Temple's bound or Lehmann's? 5 electrons in 6 orbitals of the radical N#C[As]C#N with its C4–N5 bond stretched to 1.80 Å

The radical C₂AsN₂ (SMILES N#C[As]C#N, with its heavy atoms numbered from the left), with its C4–N5 bond stretched from 1.15 to 1.80 Å. It lies in the xy plane. Bond lengths in Å: As–C4 1.86. We keep 5 electrons in 6 localized ROHF/def2-SVP orbitals of the doublet, and freeze the other 54. Filled in the mean field: 1 = σ(As–C4), 2 = πz(As–C4). Half filled: 3 = pz(N5). Empty: 4 = πz*(As–C4), 5 = π*(C4–N5), 6 = σ*(As–C4).
H = Σ h_pq E_pq + ½ Σ (pq|rs) (E_pq E_rs − δ_qr E_ps), where E_pq = a†_p↑ a_q↑ + a†_p↓ a_q↓. It is defined by these rounded integrals, in millihartree, with h_pq = h_qp and (pq|rs) = (qp|rs) = (rs|pq). Any others are small, and are set to zero.
h11 = −2276, h22 = −1721, h33 = −1416, h44 = −1589, h55 = −1810, h66 = −1413, h16 = 172, h23 = −29, h24 = 239, h34 = 40, h56 = −7
(11|11) = 553, (11|22) = 390, (11|33) = 257, (11|44) = 400, (11|55) = 437, (11|66) = 451, (22|22) = 360, (22|33) = 201, (22|44) = 364, (22|55) = 336, (22|66) = 361, (33|33) = 671, (33|44) = 231, (33|55) = 345, (33|66) = 189, (44|44) = 400, (44|55) = 387, (44|66) = 369, (55|55) = 521, (55|66) = 360, (66|66) = 429
(12|12) = 34, (13|13) = 6, (14|14) = 14, (15|15) = 25, (16|16) = 99, (23|23) = 9, (24|24) = 114, (25|25) = 10, (26|26) = 21, (34|34) = 18, (35|35) = 8, (45|45) = 16, (46|46) = 24, (56|56) = 19
(11|16) = −78, (11|23) = −5, (11|24) = −80, (11|34) = −9, (11|56) = −6, (22|16) = −24, (22|23) = −12, (22|24) = −33, (22|34) = −19, (22|56) = −4, (33|16) = −42, (33|23) = 48, (33|24) = −51, (33|34) = 81, (33|56) = 2, (44|16) = −57, (44|23) = −4, (44|24) = −72, (44|34) = −16, (44|56) = −5, (55|16) = −113, (55|23) = 17, (55|24) = −128, (55|34) = 10, (55|56) = −5, (66|15) = 2, (66|16) = −34, (66|23) = −15, (66|24) = −30, (66|34) = −20, (66|56) = −5
(12|13) = −3, (12|14) = −11, (12|26) = 4, (12|36) = −3, (12|46) = 25, (13|26) = −2, (13|46) = −3, (14|26) = 13, (14|46) = −9, (15|56) = −19, (16|23) = −12, (16|24) = 81, (16|34) = −7, (23|24) = −18, (23|34) = 10, (24|34) = −8, (24|56) = 2, (25|45) = −12, (26|36) = −3, (36|46) = −2

The aim is a narrow proved window on the lowest doublet level of one symmetry. The exact low levels and their states were computed first, by diagonalization. No proof relies on them, but they were used to pose the problem, and help to choose the symmetry, where to start, which bounds to try or keep and when to stop. A ket such as |2udu00⟩ is the normalized, spin-adapted configuration with those occupations n1, n2, …, where u and d are single electrons that raise and lower the running spin by ½ (Condon–Shortley phases, creators in orbital order). Numbers are shown rounded, so 0.00 need not be exactly zero, and bounds are rounded outwards. Any number whose inputs aren't all shown comes from unrounded values, and a list of the lowest or largest may stop within a tie.

Setting up
Every term of H conserves the parity of n2 + n3 + n4. E₁ ≤ E₂ ≤ … are the levels of H on the 105 doublet configurations of 5 electrons with n2 + n3 + n4 odd.
Measure energies from ⟨22u000|H|22u000⟩ = 2h11 + 2h22 + h33 + (11|11) + (22|22) + 4(11|22) + 2(11|33) + 2(22|33) − 2(12|12) − (13|13) − (23|23) = −2·2276 − 2·1721 − 1416 + 553 + 360 + 4·390 + 2·257 + 2·201 − 2·34 − 6 − 9 = −6104. The mean field of |22u000⟩, F_pq = h_pq + Σ_r n_r [(pq|rr) − ½(pr|rq)], has F11 = −723, F22 = −418.5, F33 = −179.5, F44 = 33, F55 = 42, F66 = 280, F23 = −24, F34 = 42.5 and F56 = −25, with the rest at most 1 in size.
The lowest diagonal energies:
  |22u000⟩ at 0
  ⟨2udu00|H|2udu00⟩ = F44 − F22 − (22|44) + 1.5(23|23) + ½(24|24) = 33 + 418.5 − 364 + 1.5·9 + ½·114 = 158 (πz → πz*)
  ⟨2uud00|H|2uud00⟩ = F44 − F22 − (22|44) − ½(23|23) + 1.5(24|24) + (34|34) = 33 + 418.5 − 364 − ½·9 + 1.5·114 + 18 = 272
  ⟨220u00|H|220u00⟩ = F44 − F33 + ½(33|33) − (33|44) + ½(34|34) = 33 + 179.5 + ½·671 − 231 + ½·18 = 326 (pz(N5) → πz*)
  |u2d0u0⟩ at 349.5

A trial state for E₁
Let ψ be the normalized lowest state in a trial space of selected configurations, with the mean μ (an upper bound), the residual r = (H − μ)ψ and the variance σ² = |r|². Select |22u000⟩. Then μ = 0.0 and σ² = 47800. Adding a configuration f, with residual r and Δ = H_ff − μ, should lower μ by the second-order gain √(Δ²/4 + r²) − Δ/2 ≈ r²/Δ. Each addition cancels its share of σ², but brings new residuals.
Candidates to add:
  |20u200⟩ (πz² → πz*²): r = 114, Δ = 435, gain 28, share 27%
  |uuud0d⟩ (σ πz → πz* σ*): r = 96, Δ = 918, gain 10, share 19%
  |uduu0d⟩: r = −81.4, Δ = 798.5, gain 8.2, share 14%
  |02u002⟩ (σ² → σ*²): r = 99, Δ = 1382, gain 7.1, share 21%
Add |20u200⟩, |uduu0d⟩ and |02u002⟩, the best three of these for μ. Then μ = −40.599 and σ² = 10500. Choosing by gain gives μ = −38.0, σ² = 15600. Choosing by share gives μ = −38.4, σ² = 12100. If the first level is E and the second is at least β > μ, then ⟨(H − E)(H − β)⟩ ≥ 0 gives Temple's bound E ≥ μ − σ²/(β − μ), whose last term is the loss.

How many states to follow
The eigenvalues θ₁ ≤ θ₂ ≤ … of H in a trial space of selected configurations (Ritz values) bound the levels from above. Their unit vectors φ_k, with the largest coefficient positive, have residuals r_k = (H − θ_k)φ_k outside that space. Select |22u000⟩, |2udu00⟩, |2uud00⟩, |20u200⟩, |uduu0d⟩, |02u002⟩, |2u2000⟩ and |220u00⟩. Their matrix's lower triangle:
  |22u000⟩: 0
  |2udu00⟩: 9.9, 158
  |2uud00⟩: −7.35, 83.14, 272
  |20u200⟩: 114, 16.3, 52.7, 435
  |uduu0d⟩: −81.4, −22.7, −19.4, −27, 798.5
  |02u002⟩: 99, 0, 0, 0, −27, 1382
  |2u2000⟩: 0, −84.85, 102.88, 8, 0, 0, 378
  |220u00⟩: 2, −67.88, 9.8, 18, −12, 0, −10, 326
The lowest Ritz values are −42.9, 51.45, 270.5 and 355.8, and |r₁|² = 10200. As no β can pass θ₂, Temple's bound for φ₁ must lose at least 10200/94 = 100. Lehmann's bound is Temple's for m states at once. If level m + 1 is at least β > θ_m, then levels 1 to m are at least the eigenvalues, in order, of the matrix L_kl = θ_k δ_kl − r_k·r_l/√((β − θ_k)(β − θ_l)).
Up to E₅, the exact levels have gaps of over 25 above E₁, E₂ and E₃. A proof was sought for each. To show Lehmann's bound, the gap above E₂ was picked, by comparing the results for two or more states. So follow two states.

A lower bound on E₃
Bounds on E₃ were sought with six model spaces from a greedy search, and the one below was picked by its result. Gershgorin's theorem, with positive weights w, comes from a square (w_g c_f ± w_f c_g)² in the amplitudes of each two coupled configurations. Outside a chosen model space, it puts H above the diagonal matrix G_f = H_ff − R_f/w_f, with R_f = Σ |H_fg| w_g over the others outside. If the model space has m configurations, then by min-max level m + 1 is at least the lowest row G_f.
Take |22u000⟩ and |2udu00⟩ as the model space. Equal weights give:
  |2uud00⟩: 272 − (115 to |u0u20d⟩ + 102.9 to |2u2000⟩ + 99 to |0uud02⟩ + 481.5 to 24 others) = −526.4
  |220u00⟩: 326 − (99 to |020u02⟩ + 83 to |uu020d⟩ + 66.5 to |ud020u⟩ + 208.4 to 18 others) = −131
  |2u0020⟩: 391 − (168 to |uu002d⟩ + 154 to |200u20⟩ + 103 to |ud002u⟩ + 406 to 18 others) = −440
The other 100 rows are at least −371. So E₃ ≥ −527. No weights can lift every row above a configuration's second-order energy, the lowest root of t = H_ff − Σ H_fg²/(H_gg − t), since each neighbour g needs w_g ≥ |H_fg| w_f/(H_gg − t). The lowest root, for |2uud00⟩, is t = 272 − 103²/(378 − t) − 96.5²/(697.5 − t) − 115²/(1105.5 − t) − … = 157. The true limit for weights is 70 (computed), the lowest level outside the model space if every coupling is made negative. To reach a target t, start at w = 1 and keep raising each weight to the first whole number above R_f/(H_ff − t).
Take the target t = 60, which bisection finds to be the highest multiple of 5 that weights of up to 99 reach. 21 rows fall short, the worst needing 798/212 = 3.8 for |2uud00⟩, 682/310.5 = 2.2 for |u2u0d0⟩ and 831/331 = 2.5 for |2u0020⟩. The weights settle at 96 for |2uud00⟩; 46 for |2u2000⟩; 45 for |20u200⟩; 33 for |u2u00d⟩; 30 for |u2d00u⟩; 23 for |u0u20d⟩; 2 to 21 for 93 more; 1 elsewhere. For example:
  |2uud00⟩: 272 − (103·46 to |2u2000⟩ + 96.5·33 to |u2u00d⟩ + 12313 to 25 others)/96 = 61
  |2u2000⟩: 378 − (102.9·96 to |2uud00⟩ + 99·9 to |u02u0d⟩ + 3836 to 18 others)/46 = 60.5
So E₃ ≥ 60.

Trial states for E₁
Select |22u000⟩, |2udu00⟩, |2uud00⟩, |20u200⟩, |uduu0d⟩, |02u002⟩, |2u2000⟩ and |220u00⟩, and follow two states. Then θ = (−42.9, 51.4) and |r|² = (10200, 14300). Here φ₁ = 0.96|22u000⟩ − 0.23|20u200⟩ + 0.10|2uud00⟩ + 0.08|uduu0d⟩ + …; φ₂ = 0.78|2udu00⟩ − 0.46|2uud00⟩ + 0.35|2u2000⟩ + 0.22|220u00⟩ + …. With β = 60, L11 = −42.88 − 10200/103 = −142, L22 = 51.45 − 14250/8.55 = −1615 and L12 = −16.8/√(103·8.55) = −0.57. Its eigenvalues give E₁ ≥ −1620 and E₂ ≥ −142. From here, aim for a window of at most 10 on E₁.
Large residuals:
  |2u0200⟩: H_ff = 538, r₁ = 14, r₂ = 0.78·22 + 0.35·18 + 0.22·15 − 0.46·6.1 + … = 26
  |u2d00u⟩: H_ff = 610.5, r₁ = 8.1, r₂ = −0.46·70 + 0.78·15.5 − 0.35·11 + 0.0082·31 + … = −23
  |uuud0d⟩: H_ff = 918, r₁ = 0.958·96 − 0.23·115 − 0.083·113 − 0.065·115 + … = 51, r₂ = −2.2
  |uudu0d⟩: H_ff = 795, r₁ = 11, r₂ = 0.78·31 + 0.46·9.6 + 0.12·34 + 0.22·15 + … = 30
  |u02u0d⟩: H_ff = 1262.5, r₁ = 3.3, r₂ = −0.35·99 + 0.78·19 + 0.46 + 0.021·4.9 + … = −20
  |020u02⟩: H_ff = 1766, r₁ = −0.17, r₂ = 0.22·99 + 0.0082·18 − 0.027·5.2 = 22
  |0u2002⟩: H_ff = 1675, r₁ = −4.6, r₂ = 0.35·99 − 0.0082·20 + 0.027·2.6 = 35
  |0uud02⟩: H_ff = 1627, r₁ = 19, r₂ = −0.46·99 + 0.0082·116 + 0.027·16 = −44
  |0udu02⟩: H_ff = 1513, r₁ = −2.9, r₂ = 0.78·99 + 0.027·17 + 0.0082·53 = 78
This step's goal is to bring the window on E₁ below 9.2. Steps of up to six configurations were tried, but the best of each size falls short of that. Add all but |u2d00u⟩, |uuud0d⟩ and |u02u0d⟩, the best six of these for the window on E₁. Then θ = (−43.6, 41.7) and |r|² = (9430, 2780). With β = 60, L11 = −43.6 − 9430/103.6 = −135, L22 = 41.73 − 2782/18.27 = −110.5 and L12 = −359/√(103.6·18.27) = −8.3. Its eigenvalues give E₁ ≥ −138 and E₂ ≥ −108. Choosing by |r₂| gives θ = (−43.7, 41.1), |r|² = (9450, 3170), E₁ ≥ −140.
Large residuals:
  |202u00⟩: H_ff = 601, r₁ = 35, r₂ = 15
  |u2d00u⟩: H_ff = 610.5, r₁ = 7.8, r₂ = −24
  |uuud0d⟩: H_ff = 918, r₁ = 50, r₂ = −3.5
  |uudd0u⟩: H_ff = 849.5, r₁ = 32, r₂ = 4.3
  |udud0u⟩: H_ff = 810.5, r₁ = 42, r₂ = −9.6
  |u02u0d⟩: H_ff = 1262.5, r₁ = 3.1, r₂ = −19
  |02u020⟩: H_ff = 906, r₁ = 23, r₂ = 2.7
  |00u202⟩: H_ff = 1763, r₁ = −37, r₂ = −5.7
This step's goal is to bring the window on E₁ below 9.2. Steps of up to six configurations were tried, but the best of each size falls short of that. Add all but |u2d00u⟩ and |02u020⟩, the best six of these for the window on E₁. Then θ = (−51.9, 40.8) and |r|² = (1790, 2140). With β = 60, L11 = −51.94 − 1793/112 = −67.95, L22 = 40.76 − 2139/19.24 = −70.4 and L12 = −39.6/√(112·19.24) = −0.85. Its eigenvalues give E₁ ≥ −70.7 and E₂ ≥ −68. Choosing by |r₁| gives θ = (−52.5, 41.1), |r|² = (1300, 2500), E₁ ≥ −91.2.
The largest |r| are 24 on |u2d00u⟩, 23 on |02u020⟩ and 18 on |u20u0d⟩. Totals above each cut:
  above 20: two configurations, gain 0.74, 1.0, share 36%, 28%
  above 10: 10 configurations, gain 1.6, 2.1, share 80%, 79%
  above 5: 21 configurations, gain 1.9, 2.4, share 98%, 96%
Here the gains are second-order estimates, and the shares are parts of |r|², for each state in turn. This step's goal is to bring the window on E₁ below 9.2. Of the cuts on |r| that were tried (20 and 10), take the highest that meets the goal. Add all above 10, and then any whose new residuals are above it, which takes the trial space from 20 to 31 configurations. Then θ = (−53.56, 38.05) and |r|² = (370, 371). With β = 60, L11 = −53.56 − 370/113.6 = −56.82, L22 = 38.055 − 371/21.9 = 21.1 and L12 = −34.5/√(113.6·21.9) = −0.69. Its eigenvalues give E₁ ≥ −56.83 and E₂ ≥ 21.1.

Result
Here φ₁ = 0.95|22u000⟩ − 0.22|20u200⟩ + 0.10|2uud00⟩ + 0.08|uduu0d⟩ + …; φ₂ = 0.77|2udu00⟩ − 0.45|2uud00⟩ + 0.35|2u2000⟩ + 0.23|220u00⟩ + ….
So E₁ lies in [−56.83, −53.56], a window of 3.27. Also E₂ lies in [21.1, 38.06]. Diagonalization gives E₁ = −53.90, E₂ = 37.7 and E₃ = 221 (computed). Even with the exact E₂ as β, Temple's bound for φ₁ would lose 370/91 = 4.1.

A second case: 4 electrons in a singlet, with the same Hamiltonian

The aim is a narrow proved window on the lowest singlet level of one symmetry. Again the exact levels and states were used to pose the problem, and help to choose the symmetry, where to start, which bounds to try or keep and when to stop.

Setting up
Every term of H conserves the parity of n2 + n3 + n4. E₁ ≤ E₂ ≤ … are the levels of H on the 57 singlet configurations of 4 electrons with n2 + n3 + n4 even.
Measure energies from ⟨2ud000|H|2ud000⟩ = 2h11 + h22 + h33 + (11|11) + 2(11|22) + 2(11|33) + (22|33) − (12|12) − (13|13) + (23|23) = −2·2276 − 1721 − 1416 + 553 + 2·390 + 2·257 + 201 − 34 − 6 + 9 = −5672. The mean field of |2ud000⟩ has F11 = −1096, F22 = −598.5, F33 = −376, F44 = −274, F55 = −289, F66 = −70.5, F16 = 26, F23 = −18, F24 = 17.5, F34 = 52.5 and F56 = −21.
The lowest diagonal energies:
  |2ud000⟩ at 0
  ⟨220000|H|220000⟩ = F22 − F33 + ½(22|22) + ½(33|33) − (22|33) − (23|23) = −598.5 + 376 + ½·360 + ½·671 − 201 − 9 = 83 (pz(N5) → πz)
  ⟨20ud00|H|20ud00⟩ = F44 − F22 + ½(22|22) − (22|44) − 1.5(23|23) + ½(24|24) + 1.5(34|34) = −274 + 598.5 + ½·360 − 364 − 1.5·9 + ½·114 + 1.5·18 = 211 (πz → πz*)
  |200020⟩ at 272
  ⟨2u0d00|H|2u0d00⟩ = F44 − F33 + ½(33|33) − (33|44) − 1.5(23|23) + 1.5(24|24) + ½(34|34) = −274 + 376 + ½·671 − 231 − 1.5·9 + 1.5·114 + ½·18 = 373 (pz(N5) → πz*)

A trial state for E₁
Select |2ud000⟩. Then μ = 0.0 and σ² = 32200.
Candidates to add:
  |220000⟩: r = −68, Δ = 83, gain 38, share 14%
  |20ud00⟩: r = 49, Δ = 211, gain 11, share 7%
  |u0ud0d⟩ (σ πz → πz* σ*): r = 83.3, Δ = 910.5, gain 7.6, share 22%
  |0ud002⟩ (σ² → σ*²): r = 99, Δ = 1427, gain 6.8, share 30%
Add |220000⟩, |u0ud0d⟩ and |0ud002⟩, the best three of these for μ. Then μ = −47.99 and σ² = 15300. Choosing by gain gives μ = −47.5, σ² = 19500.

How many states to follow
Select |2ud000⟩, |220000⟩, |20ud00⟩, |u0ud0d⟩, |0ud002⟩, |200200⟩, |2u0d00⟩ and |uu0d0d⟩. Their matrix's lower triangle:
  |2ud000⟩: 0
  |220000⟩: −67.9, 83
  |20ud00⟩: 49, −25.5, 211
  |u0ud0d⟩: 83, 0, 4.9, 910.5
  |0ud002⟩: 99, 0, 0, 99, 1427
  |200200⟩: −11, 114, 8.5, −12, 0, 467
  |2u0d00⟩: −15, 80.6, −48, −15, 0, 25.5, 373
  |uu0d0d⟩: −8.6, 118, −15, −55.5, −8.6, 140, 27, 1074
The lowest Ritz values are −59.2, 61.5, 206.9 and 387.4, and |r₁|² = 8630. As no β can pass θ₂, Temple's bound for φ₁ must lose at least 8630/121 = 71.
Up to E₅, the exact levels have gaps of over 25 above E₁, E₂, E₃ and E₄. A proof was sought for each. To show Lehmann's bound, the gap above E₂ was picked, by comparing the results for two or more states. So follow two states.

A lower bound on E₃
The bootstrap with a penalty was tried first, without success. Bounds on E₃ were sought with three model spaces from a greedy search, and the one below was picked by its result.
Take |2ud000⟩ and |220000⟩ as the model space. Equal weights give:
  |20ud00⟩: 211 − (146 to |202000⟩ + 99 to |uud00d⟩ + 99 to |00ud02⟩ + 213 to 14 others) = −346
  |200020⟩: 272 − (160 to |u0002d⟩ + 99 to |000022⟩ + 34 to |020020⟩ + 134 to 9 others) = −155
  |2u0d00⟩: 373 − (149 to |u0020d⟩ + 137 to |u2000d⟩ + 99 to |0u0d02⟩ + 216 to 14 others) = −228
The other 52 rows are at least −88. So E₃ ≥ −346. The lowest root, for |20ud00⟩, is t = 211 − 146²/(528 − t) − 99²/(728.5 − t) − 48²/(373 − t) − … = 123. The true limit for weights is 87 (computed).
Take the target t = 70, which bisection finds to be the highest multiple of 5 that weights of up to 40 reach. Nine rows fall short, the worst needing 557/141 = 3.95 for |20ud00⟩, 427/202 = 2.1 for |200020⟩ and 601/303 = 2.0 for |2u0d00⟩. The weights settle at 38 for |20ud00⟩; 17 for |2u0d00⟩; 15 for |202000⟩; 11 for |uud00d⟩; 8 for |u2000d⟩; 7 for |200200⟩; 2 to 6 for 32 more; 1 elsewhere. For example:
  |20ud00⟩: 211 − (146·15 to |202000⟩ + 99·11 to |uud00d⟩ + 1980 to 15 others)/38 = 73
  |2u0d00⟩: 373 − (48·38 to |20ud00⟩ + 137·8 to |u2000d⟩ + 2098 to 15 others)/17 = 78
So E₃ ≥ 70.

Trial states for E₁
Select |2ud000⟩, |220000⟩, |20ud00⟩, |u0ud0d⟩, |0ud002⟩, |200200⟩, |2u0d00⟩ and |uu0d0d⟩, and follow two states. Then θ = (−59.2, 61.5) and |r|² = (8630, 14700). Here φ₁ = 0.83|2ud000⟩ + 0.52|220000⟩ − 0.11|20ud00⟩ − 0.08|200200⟩ + …; φ₂ = 0.79|220000⟩ − 0.49|2ud000⟩ + 0.25|20ud00⟩ − 0.21|200200⟩ + …. With β = 70, L11 = −59.16 − 8630/129 = −126, L22 = 61.46 − 14700/8.54 = −1660 and L12 = −4260/√(129·8.54) = −130. Its eigenvalues give E₁ ≥ −1680 and E₂ ≥ −116. From here, aim for a window of at most 1 on E₁.
Large residuals:
  |202000⟩: H_ff = 528, r₁ = 0.52, r₂ = 0.25·146 − 0.49·17 + 0.79·9 − 0.21·18 + … = 28
  |u2000d⟩: H_ff = 898, r₁ = 0.76, r₂ = 0.79·59 − 0.17·137 + 0.49·21 − 0.057·118 + … = 26
  |ud0u0d⟩: H_ff = 942, r₁ = −37, r₂ = −0.79·94 + 0.057·154 + 0.21·31 − 0.49·4.9 + … = −61
  |u0du0d⟩: H_ff = 839.5, r₁ = −0.83·66 + 0.070·89 − 0.11·9.9 + 0.051·22 + … = −50, r₂ = 30
  |u0020d⟩: H_ff = 1255, r₁ = −11, r₂ = −0.17·149 − 0.057·83 − 0.25·14 + 0.21·16 + … = −30
  |020002⟩: H_ff = 1595, r₁ = 50, r₂ = 0.79·99 − 0.057·140 − 0.033·96 = 67
  |0u0d02⟩: H_ff = 1858, r₁ = −7.6, r₂ = −0.17·99 − 0.057·65 − 0.033·35 − 0.033·11 = −22
  |00ud02⟩: H_ff = 1611, r₁ = −21, r₂ = 0.247·99 + 0.033·138 + 0.033·48 + 0.057·12 = 31
  |000202⟩: H_ff = 1925, r₁ = −11, r₂ = −0.21·99 − 0.057·118 − 0.033·12 − 0.033·11 = −28
This step's goal is to bring the window on E₁ below 0.92. Steps of up to six configurations were tried, but the best of each size falls short of that. The step taken has one more, so as not to split a near-tie in the estimates. Add all but |u2000d⟩ and |u0020d⟩, the best seven of these for the window on E₁. Then θ = (−65.7, 49.2) and |r|² = (1780, 2340). With β = 70, L11 = −65.7 − 1780/136 = −78.8, L22 = 49.2 − 2335/20.8 = −63.1 and L12 = −49.5/√(136·20.8) = −0.93. Its eigenvalues give E₁ ≥ −78.9 and E₂ ≥ −64. Choosing by |r₂| gives θ = (−65.7, 49.0), |r|² = (1850, 2300), E₁ ≥ −79.6.
Large residuals:
  |200002⟩: H_ff = 882, r₁ = 7.2, r₂ = 14
  |u0200d⟩: H_ff = 1258, r₁ = −28, r₂ = 11
  |u0020d⟩: H_ff = 1255, r₁ = −12, r₂ = −26
  |022000⟩: H_ff = 1215, r₁ = 6.4, r₂ = −0.14
  |020020⟩: H_ff = 815, r₁ = 13, r₂ = 18
  |0ud200⟩: H_ff = 1025, r₁ = 12, r₂ = −3.5
  |0ud020⟩: H_ff = 990, r₁ = 19, r₂ = −12
This step's goal is to bring the window on E₁ below 0.92. Steps of up to six configurations were tried, but the best of each size falls short of that, so settle for a smaller one. Add all but |200002⟩ and |022000⟩, the best five of these for the window on E₁. Then θ = (−67.07, 47.94) and |r|² = (234, 1170). With β = 70, L11 = −67.067 − 233.8/137 = −68.77, L22 = 47.94 − 1173/22.06 = −5.2 and L12 = −119/√(137·22.06) = −2.2. Its eigenvalues give E₁ ≥ −68.85 and E₂ ≥ −6.
The largest |r| are 21 on |u2000d⟩, 15 on |200002⟩ and 12 on |002002⟩. Totals above each cut:
  above 20: one configuration, gain 0.0053, 0.54, share 2%, 39%
  above 10: four configurations, gain 0.074, 1.0, share 34%, 79%
  above 5: 11 configurations, gain 0.25, 1.4, share 93%, 98%
  above 1: 18 configurations, gain 0.26, 1.4, share 98%, 99.6%
This step's goal is to bring the window on E₁ below 0.92. Of the cuts on |r| that were tried (20, 10 and 5), take the highest that meets the goal. Add all above 5, which takes the trial space from 20 to 31 configurations. Then θ = (−67.306, 46.352) and |r|² = (35.1, 50.3). With β = 70, L11 = −67.3055 − 35.1/137.3 = −67.561, L22 = 46.3523 − 50.3/23.65 = 44.23 and L12 = −33.8/√(137.3·23.65) = −0.59. Its eigenvalues give E₁ ≥ −67.565 and E₂ ≥ 44.23.

Result
Here φ₁ = 0.82|2ud000⟩ + 0.54|220000⟩ − 0.11|20ud00⟩ − 0.09|2u0d00⟩ + …; φ₂ = 0.76|220000⟩ − 0.49|2ud000⟩ + 0.34|20ud00⟩ − 0.19|200200⟩ + ….
So E₁ lies in [−67.565, −67.305], a window of 0.26. Also E₂ lies in [44.23, 46.353]. Diagonalization gives E₁ = −67.336, E₂ = 46.30 and E₃ = 126 (computed). With the exact E₂ as β, Temple's bound for φ₁ would lose 35.1/114 = 0.31.